The magnetization curve of the spin-1 XX chain with single-ion anisotropy

Each site n ∈ ℤ has a spin Sₙ of length 1 (ħ = 1), and

H = H₀ − h Sᶻ_total, with H₀ = Σₙ [SˣₙSˣₙ₊₁ + SʸₙSʸₙ₊₁ + (Sᶻₙ)²].

Bound M, the ground state's Sᶻ per site, for h ≥ 0.

Bounds on energies, M and h are rounded outwards (lower ones down, upper ones up). Widths come from the printed bounds.

Let e(h) be the ground-state energy per site. At h = 1.75, the translates of

K = 0.16 (Sˣ₁Sˣ₂ + Sʸ₁Sʸ₂) + 0.34 (Sˣ₂Sˣ₃ + Sʸ₂Sʸ₃) + 0.34 (Sˣ₃Sˣ₄ + Sʸ₃Sʸ₄) + 0.16 (Sˣ₄Sˣ₅ + Sʸ₄Sʸ₅) + 0.05 (Sᶻ₁)² + 0.26 (Sᶻ₂)² + 0.38 (Sᶻ₃)² + 0.26 (Sᶻ₄)² + 0.05 (Sᶻ₅)² − 0.11 Sᶻ₁ − 0.45 Sᶻ₂ − 0.63 Sᶻ₃ − 0.45 Sᶻ₄ − 0.11 Sᶻ₅

add up to H. The lowest sectors of K begin at −1.080 for total Sᶻ = 1 (45 states), −1.1562 for 2 (30), −1.153 for 3 (15) and −1.051 for 4 (5). So e(1.75) ≥ −1.157.

Below, L ≤ e comes in the same way from clusters of up to seven spins, with optimized weights. These are separate certificates, which are not printed, and L(1.75) = −1.143 improves on the bound from K. A matrix-product state with ⟨H₀⟩ ≤ ε and magnetization m (both rounded safely) gives e ≤ U = ε − hm, rounded up. Reversing all spins shows that M ≥ 0 for h > 0. A ground state at h is a trial state at h′, so (h′ − h)M ≤ U(h) − L(h′), and the best h′ on each side gives the last column. A cluster certificate proves M = 1 for h > 3.001.

h | ε | m | U | L | proved M
0 | −0.6995 | 0 | −0.6995 | −0.72 | within ±0.11
0.25 | −0.6907 | 0.0645 | −0.7068 | −0.725 | 0 to 0.18
0.5 | −0.6638 | 0.1361 | −0.7318 | −0.753 | 0.02 to 0.25
0.75 | −0.6187 | 0.2083 | −0.7749 | −0.793 | 0.09 to 0.32
1 | −0.5555 | 0.2805 | −0.836 | −0.856 | 0.17 to 0.39
1.25 | −0.4741 | 0.3529 | −0.9152 | −0.932 | 0.24 to 0.46
1.5 | −0.3744 | 0.4254 | −1.0125 | −1.032 | 0.32 to 0.53
1.75 | −0.256 | 0.4982 | −1.1278 | −1.143 | 0.39 to 0.60
2 | −0.1178 | 0.5719 | −1.2616 | −1.279 | 0.47 to 0.67
2.25 | 0.0431 | 0.6476 | −1.414 | −1.427 | 0.54 to 0.75
2.5 | 0.2338 | 0.7278 | −1.5857 | −1.6 | 0.63 to 0.81
2.75 | 0.4751 | 0.8196 | −1.7788 | −1.7862 | 0.71 to 0.89
3 | 1.00001 | 1 | −1.99999 | −2.00001 | 0.85 to 1
3.25 | 1 | 1 | −2.25 | −2.25 | 1

The trial magnetization rises at every step of this grid until it saturates.

At h = 1.5, the rows 1.25 and 1.75 give (−0.932 + 1.0125)/0.25 ≤ M ≤ (−1.0125 + 1.143)/0.25. That interval depends on the cluster as follows. The row S₁…S₅ beats the −1.157 of K on the same cluster, because K has simple weights in place of the optimal ones.

cluster | L(1.25) | L(1.75) | M(1.5) | width, as a part of saturation | time
S₁S₂ | −1.12501 | −1.37501 | 0 to 1 | 100% | 0.04 s
S₁S₂S₃ | −1.027 | −1.197 | 0 to 0.74 | 74% | 0.07 s
S₁…S₄ | −0.963 | −1.185 | 0.19 to 0.69 | 50% | 0.1 s
S₁…S₅ | −0.95 | −1.155 | 0.25 to 0.57 | 32% | 0.3 s
S₁…S₆ | −0.942 | −1.153 | 0.28 to 0.57 | 29% | 1 s
up to 7 spins | −0.932 | −1.143 | 0.32 to 0.53 | 21% | 3 s

The rounded table can't prove an exactly flat plateau, but it limits how wide one can be. A state of magnetization M has ⟨H₀⟩ ≥ L + hM for every row of the first table. To be a ground state it must lie at or below every trial energy, which is possible only between the fields listed here for chosen values of M.

M | ⟨H₀⟩ ≥ | lowest h | highest h
0 | −0.72 | 0 | (−0.6638 + 0.72)/0.1361 ≤ 0.42
1/2 | −0.268 | (−0.268 + 0.3744)/(0.5 − 0.4254) ≥ 1.42 | (−0.1178 + 0.268)/(0.5719 − 0.5) ≤ 2.09